Two-mode Rabi model: lowest level of a sector

A doublet (σz = ±1, σ₊ = σ₋† = |↑⟩⟨↓|) couples to untruncated oscillators a and b. In units of a's quantum,
H = a†a + b†b + 0.25σz + 0.2(ab + a†b†)(σ₊ + σ₋).
Enclose the lowest energy E among the states that H connects to |0,1,↓⟩ (no quanta in a, one in b).

Bounds are rounded outwards (lower ones down, upper ones up). Gaps, misses and percentage errors come from the printed numbers.

abσ₊ annihilates |0,1,↓⟩, and a†b†σ₊ and a†b†σ₋ alternately generate |0,1,↓⟩, |1,2,↑⟩, |2,3,↓⟩, |3,4,↑⟩, |4,5,↓⟩, …. In this chain d(n) = ⟨n|H|n⟩ and β(n) = ⟨n−1|H|n⟩², counting sites from 0.
|2j,2j+1,↓⟩: d(2j) = 2j + (2j+1) − 0.25 = 4j + 0.75, β(2j) = 0.04(2j+1)(2j).
|2j+1,2j+2,↑⟩: d(2j+1) = (2j+1) + (2j+2) + 0.25 = 4j + 3.25, β(2j+1) = 0.04(2j+2)(2j+1).
Thus d = 0.75, 3.25, 4.75, 7.25, 8.75, 11.25, 12.75, 15.25, … and β = 0, 0.08, 0.24, 0.48, 0.8, 1.2, 1.68, 2.24, ….

For any weight q > 0, a link can lower the energy by at most qψ(n)² + (β/q)ψ(n−1)², by a completed square. So H ≥ diag R, with R(n) = d(n) − q(n) − β(n+1)/q(n+1) and q(0) = 0. The weights q(2j) = 2j+1 and q(2j+1) = 2j+2 give, for n ≥ 1,
R(2j) = 4j + 0.75 − (2j+1) − 0.04(2j+1) = 1.92j − 0.29,
R(2j+1) = 4j + 3.25 − (2j+2) − 0.04(2j+2) = 1.92j + 1.17.
So R = 0.71, 1.17, 1.63, 3.09, 3.55, … and E ≥ R(0) = 0.71.

Now keep sites 0 to 3 exact. For the tail, q(2j) = 1.25(2j+1) and q(2j+1) = 1.25(2j+2) give, for n ≥ 1,
R(2j) = 4j + 0.75 − 1.25(2j+1) − 0.032(2j+1) = 1.436j − 0.532,
R(2j+1) = 4j + 3.25 − 1.25(2j+2) − 0.032(2j+2) = 1.436j + 0.686.
Beyond site 3, R(n) ≥ R(4) = 2.34 ≥ x = 0.7175, so there the pivots of H − x, eliminated inwards by p(n) = d(n) − x − β(n+1)/p(n+1), are at least q(n). From q(4) = 6.25, rounding down:
p(3): 6.5325 − 0.8/6.25 → 6.4045
p(2): 4.0325 − 0.48/6.4045 → 3.9575
p(1): 2.5325 − 0.24/3.9575 → 2.4718
p(0): 0.0325 − 0.08/2.4718 → 0.0001
All are positive, so E ≥ 0.7175. The state ψ = (100, −11, 1) has Σψ² = 10122 and Σdψ² = 7500 + 393.25 + 4.75 = 7898, and the links subtract 2(1100√0.08 + 11√0.24) ≥ 633, so ⟨H⟩ ≤ (7898 − 633)/10122 ≤ 0.7178.

The coupling lowers the level by S = d(0) − E ≈ 0.0324. Each row is a separate certificate, whose pivots keep more digits than the worked ones.
last site kept | lower (pivots) | upper (chain cut there) | gap/S | time
1 | 0.71759 | 0.71840 | 0.025 | 3 ms
2 | 0.717629 | 0.717649 | 6.2e-4 | 4 ms
3 | 0.71763388 | 0.71763418 | 9.3e-6 | 4 ms
4 | 0.7176339418 | 0.7176339466 | 1.5e-7 | 4 ms

The bound 0.71 misses by 24% of S, of which 80% is ⟨R⟩ − R(0) and 20% the dropped squares. Uncertified, ⟨a†a⟩ ≈ 0.0133, ⟨b†b⟩ ≈ 1.01 and ⟨σz⟩ ≈ −0.974.

Second-order perturbation theory about site 0 gives 0.75 − 0.08/2.5 ≈ 0.7180000, which is too high by 1.1% of S. Fourth order adds (0.08/2.5²)(0.08/2.5 − 0.24/4) ≈ −0.0003584, and the sum, 0.7176416, is too high by 0.024% of S. Without the odd links (rotating-wave approximation) the lowest level is the unpaired |0,1,↓⟩, at 0.75, which is too high by 100% of S.

With the couplings scaled by λ, new round weights, and the miss and S taken from each row's upper bound:
λ | bound from the least R | E | its miss/S
0.25 | 0.747500 | [0.747998, 0.747999] | 25%
0.5 | 0.74000 | [0.74197, 0.74198] | 25%
1.5 | 0.67500 | [0.67609, 0.67610] | 1.5%
2 | 0.5900 | [0.6157, 0.6158] | 19%
3 | 0.3900 | [0.4258, 0.4259] | 11%